A quantum dot of 15 unit cubes in four layers

Layer 1:
· · · · ·
· · · · ·
· · · · ·
A B C D ·
· · · · ·

Layer 2:
· · · E ·
· · F G H
· · I · ·
· J K · ·
· L · · ·

Layer 3:
· · · · ·
· · · · ·
· M N · ·
· · · · ·
· · · · ·

Layer 4:
· · · · ·
· · · · ·
· O · · ·
· · · · ·
· · · · ·

Layers are stacked along z, with x to the right and y up the page. Bound the lowest eigenvalue λ of the continuum −∇² in the union of A to O, with ψ = 0 on its surface. How is the kinetic energy shared between the directions?

Bounds, including the ranges in percent, are rounded outwards (lower ones down, upper ones up). Gaps and those ranges come from the printed bounds.

Enlarging the dot lowers λ, so the enclosing 5×5×4 box gives λ ≥ π²(1/25 + 1/25 + 1/16) ≥ 1.406. The ball of the same volume 15, with a radius just under 1.5300, lies lower too (Faber–Krahn), so λ ≥ π²/1.5300² ≥ 4.216. Along a wall-to-wall chord of length ℓ, the kinetic energy is at least π²/ℓ² per unit probability. Summed over the axis-parallel chords through a point, 1/ℓ² is 1/9 + 1/4 + 1/4 = 11/18 in K; 1/4 + 1/4 + 1/4 = 3/4 in J; 1/9 + 1/9 + 1 = 11/9 in F; 1/16 + 1/4 + 1 = 21/16 in B and C; 1/9 + 1/4 + 1 = 49/36 in G and I; 1/4 + 1/4 + 1 = 3/2 in M and N; and no less in A, D, E, H, L and O. So λ ≥ 11π²/18 ≥ 6.031.

A plane section, which costs at least its own lowest level (certified separately), can replace two of the chords. Each cube then pays for its section and for the chord normal to it.

normal | sections and their lower bounds | a cheapest cube | λ ≥
x | CFIKN 7.68; BJL 9.58; EG, MO 12.33; A, D, H 19.73 | C: 7.68 + π²/16 | 8.29
y | ABCDJK 4.48; IMNO 8.58; FGH 10.96; E, L 19.73 | K: 4.48 + π²/9 | 5.57
z | EFGHIJKL 7.65; ABCD 10.48; MN 12.33; O 19.73 | I: 7.65 + π²/4 | 10.11

The inscribed 2×1×2 box BCJK gives λ ≤ 3π²/2 ≤ 14.81. A better trial state mixes the normalized ground states of four boxes, each extended by zero: u₁ on BCJK (2×1×2, level 14.81), u₂ on ABCD (4×1×1, level 20.36), u₃ on FIK (1×3×1, level 20.84) and u₄ on JL (1×2×1, level 22.21). Where they overlap, (∫uᵢuⱼ, ∫∇uᵢ·∇uⱼ) is (0.509, 6.60) for u₁u₂; (0.129, 0.779) for u₁u₃; (0.216, 1.61) for u₁u₄. These are rounded to the safe side, and ψ = 10u₁ + u₂ + 2u₃ + 2u₄ has ∫ψ² ≥ 132.98 and ∫|∇ψ|² ≤ 1901.12, so λ ≤ 14.30.

Hersch's method gives each shared face its own number p, and adds p∫ψ² over that face to the energy on one side and −p∫ψ² on the other, which changes nothing in total. Each cube then separates into intervals with these Robin coefficients at their ends (∞ at walls), and λ is at least the lowest cube's level. The table gives each interval's two coefficients and its ground state, with rounded constants and coordinates measured within the cube, and adds up the exact levels, each rounded down.

cube | x ends: ground state | y | z | level ≥
A | (∞, −2.8): sinh(2.78x) | (∞, ∞): sin(πy) | (∞, ∞): sin(πz) | −7.72 + 9.86 + 9.86 = 12.00
B | (2.8, 0): cos(1.17(1−x)) | (∞, ∞): sin(πy) | (∞, −0.8): sin(0.759z) | 1.37 + 9.86 + 0.57 = 11.80
C | (0, 2.8): cos(1.17x) | (∞, ∞): sin(πy) | (∞, −0.8): sin(0.759z) | 1.37 + 9.86 + 0.57 = 11.80
D | (−2.8, ∞): sinh(2.78(1−x)) | (∞, ∞): sin(πy) | (∞, ∞): sin(πz) | −7.72 + 9.86 + 9.86 = 12.00
E | (∞, ∞): sin(πx) | (−2.8, ∞): sinh(2.78(1−y)) | (∞, ∞): sin(πz) | 9.86 − 7.72 + 9.86 = 12.00
F | (∞, 2): sin(2.29x) | (−1.9, ∞): sinh(1.80(1−y)) | (∞, ∞): sin(πz) | 5.23 − 3.24 + 9.86 = 11.85
G | (−2, 2.8): sinh(1.99(1−x) + 0.89) | (∞, 2.8): sin(2.43y) | (∞, ∞): sin(πz) | −3.95 + 5.89 + 9.86 = 11.80
H | (−2.8, ∞): sinh(2.78(1−x)) | (∞, ∞): sin(πy) | (∞, ∞): sin(πz) | −7.72 + 9.86 + 9.86 = 12.00
I | (∞, ∞): sin(πx) | (−1.8, 1.9): sinh(1.80(1−y) + 1.8) | (∞, 1.9): sin(2.27z) | 9.86 − 3.24 + 5.14 = 11.76
J | (∞, −0.2): sin(1.43x) | (2.8, ∞): sin(2.43(1−y)) | (0.8, ∞): sin(1.96(1−z)) | 2.05 + 5.89 + 3.83 = 11.77
K | (0.2, ∞): sin(1.69(1−x)) | (∞, 1.8): sin(2.25y) | (0.8, ∞): sin(1.96(1−z)) | 2.85 + 5.04 + 3.83 = 11.72
L | (∞, ∞): sin(πx) | (∞, −2.8): sinh(2.78y) | (∞, ∞): sin(πz) | 9.86 − 7.72 + 9.86 = 12.00
M | (∞, −2): sinh(1.92x) | (∞, ∞): sin(πy) | (∞, 2.8): sin(2.43z) | −3.67 + 9.86 + 5.89 = 12.08
N | (2, ∞): sin(2.29(1−x)) | (∞, ∞): sin(πy) | (−1.9, ∞): sinh(1.80(1−z)) | 5.23 + 9.86 − 3.24 = 11.85
O | (∞, ∞): sin(πx) | (∞, ∞): sin(πy) | (−2.8, ∞): sinh(2.78(1−z)) | 9.86 + 9.86 − 7.72 = 12.00

Hence λ ≥ 11.72, set by K, which beats the planes' 10.11. Subdividing tightens this. Each row below uses the optimal p on its grid for the lower bound, and Rayleigh–Ritz with piecewise triquadratic functions for the upper one. Graded parts grow as 1:3:5 from both ends.

parts per side | numbers p | functions | lower | upper | gap/upper | time
1 | 15 | 31 | 11.79 | 13.59 | 13% | 7 ms
2 equal | 240 | 543 | 12.37 | 13.34 | 7.3% | 40 ms
4 equal | 2400 | 5887 | 12.77 | 13.22 | 3.4% | 0.3 s
4 graded | 2400 | 5887 | 12.89 | 13.19 | 2.3% | 0.3 s
6 graded | 8640 | 21791 | 13.01 | 13.17 | 1.2% | 1.8 s

Let T be the ground state's kinetic energy along one axis. Multiplying that term by t is the same as dividing lengths along the axis by √t, and the new level is at most 13.17 + (t − 1)T.

axis | t | lower | upper | hence
x | 0.64 | 11.78 | 12.12 | T ≤ 3.87
x | 1.44 | 13.95 | 14.24 | T ≥ 1.77
y | 0.64 | 10.13 | 10.31 | T ≤ 8.45
y | 1.44 | 15.62 | 16.10 | T ≥ 5.56
z | 0.64 | 11.69 | 12.01 | T ≤ 4.12
z | 1.44 | 14.20 | 14.49 | T ≥ 2.34

With 13.01 ≤ λ ≤ 13.17, T is 13% to 30% of λ along x (the best trial state has 19.9%), 42% to 65% of λ along y (the best trial state has 56.7%) and 17% to 32% of λ along z (the best trial state has 23.4%).